100 bosons in a double well with repulsion: bounds from sums of squares

100 bosons share two modes, with hopping 12.5 and on-site interaction U = 1. S_z is half the population difference, and a constant is dropped. On the 101 states of S = 50, with [S_x, S_y] = iS_z,
H = S_z² − 25 S_x.
Bound the lowest eigenvalue E.

Bounds are rounded outwards (lower ones down, upper ones up). Gaps and percentages come from the printed numbers, unless stated otherwise.

A coherent state along the unit vector n has ⟨S_x²⟩ = 2475 n_x² + 25, so ⟨H⟩ = 2475 n_z² − 1250 n_x + 25. At n = (1, 0, 0), E ≤ −1225.00. At the unrounded minimum the curvatures of ⟨H⟩/S are 25.00 and 124.0, so harmonic fluctuations would lower its −1225.000 by (√124.0 − √25.00)²/4, to −1234.411 (uncertified). With m the projection on the unrounded best n, the states m = 49 and 48 lie 74.5 and 148 above m = 50, and |⟨50|H|48⟩| ≈ 35.2. Mixing m ≥ 48 gives E ≤ −1232.935, m ≥ 46 gives E ≤ −1234.262, m ≥ 42 gives E ≤ −1234.530 and m ≥ 34 gives E ≤ −1234.537.

Berezin–Lieb. H is an integral over coherent-state projectors, which resolve the identity, of a function found by S_x → 51 n_x and S_x² → 51·51.5 n_x² − 25.5. So E is at least that function's minimum on the sphere. The function is 2626.5 n_z² − 1275 n_x − 25.5. Adding 630.36 (n² − 1) and completing squares, E ≥ −25.5 − 630.36 − 637.5²/630.36 ≥ −1300.59.

Real squares. Adding 0.25 times the Casimir S_x² + S_y² + S_z² = 2550 gives H + 637.5 = 0.25 S_x² + 0.25 S_y² + 1.25 S_z² − 25 S_x. Completing each square, E ≥ −637.5 − 12.5²/0.25 ≥ −1262.50. Equality would need the sharp values S_x = 50, S_y = 0 and S_z = 0, against ΔS_y ΔS_z ≥ |⟨S_x⟩|/2 = 25.

Complex squares are positive too, and bring in the commutators:
A = 0.2454 S_x − 12.2236, A†A = 0.06022116 S_x² − 5.99934288 S_x + 149.41639696,
B = 1.2454 S_z − 0.5528 iS_y, B†B = 0.30558784 S_y² + 1.55102116 S_z² − 0.68845712 S_x.
With 0.2454 times the Casimir,
H + 625.77 = 0.2454 S_x² + 0.2454 S_y² + 1.2454 S_z² − 25 S_x = A†A/0.2454 + B†B/1.2454 + r S_y² − 12.2236²/0.2454,
where r = 0.2454 − 0.5528²/1.2454 ≈ 2.7×10⁻⁵ > 0. So E ≥ −625.77 − 12.2236²/0.2454 ≥ −1234.64.

Diagonalization gives E ≤ −1234.53736, which is about 9.54 below the best coherent state's −1225.000. Gaps are shares of that 9.54. The ground state's unrounded moments give ⟨A†A/0.2454⟩ ≈ 0.098, ⟨B†B/1.2454⟩ ≈ 0.0018 and ⟨r S_y²⟩ ≈ 0.0015. The harmonic estimate is too high by 1.3%. The best sums of squares of polynomials of degree d in the spin give these bounds, beside the (uncertified) moments of their dual solutions. Each row has its own certificate, which isn't printed, so d = 1 can beat the rounded squares above.
d | operators | E ≥ | gap | ⟨S_x²⟩ | ⟨S_y²⟩ | ⟨S_z²⟩ | ⟨S_x⟩ | time
1 | 4 | −1234.63721 | 1.0% | 2482.81 | 56.13 | 11.06 | 49.83 | 30 ms
2 | 9 | −1234.53737 | 0.00010% | 2483.29 | 55.54 | 11.18 | 49.83 | 60 ms
exact | – | −1234.53737 | – | 2483.29 | 55.54 | 11.18 | 49.83 | –

For other spins, with the linear terms multiplied by S/50, the energy, that scale and each method's gap are below. The row S = 50 uses the figures above, and the others unrounded ones.
S | E ≤ | scale | Berezin–Lieb | real squares | d = 1 | d = 2
25/2 | −74.25 | 2.38 | 711% | 292% | 4.2% | ≤0.01%
25 | −304.76 | 4.76 | 698% | 292% | 2.1% | ≤0.01%
50 | −1234.53 | 9.54 | 692% | 293% | 1.0% | 0.00010%
100 | −4969.08 | 19.1 | 689% | 293% | 0.52% | ≤0.01%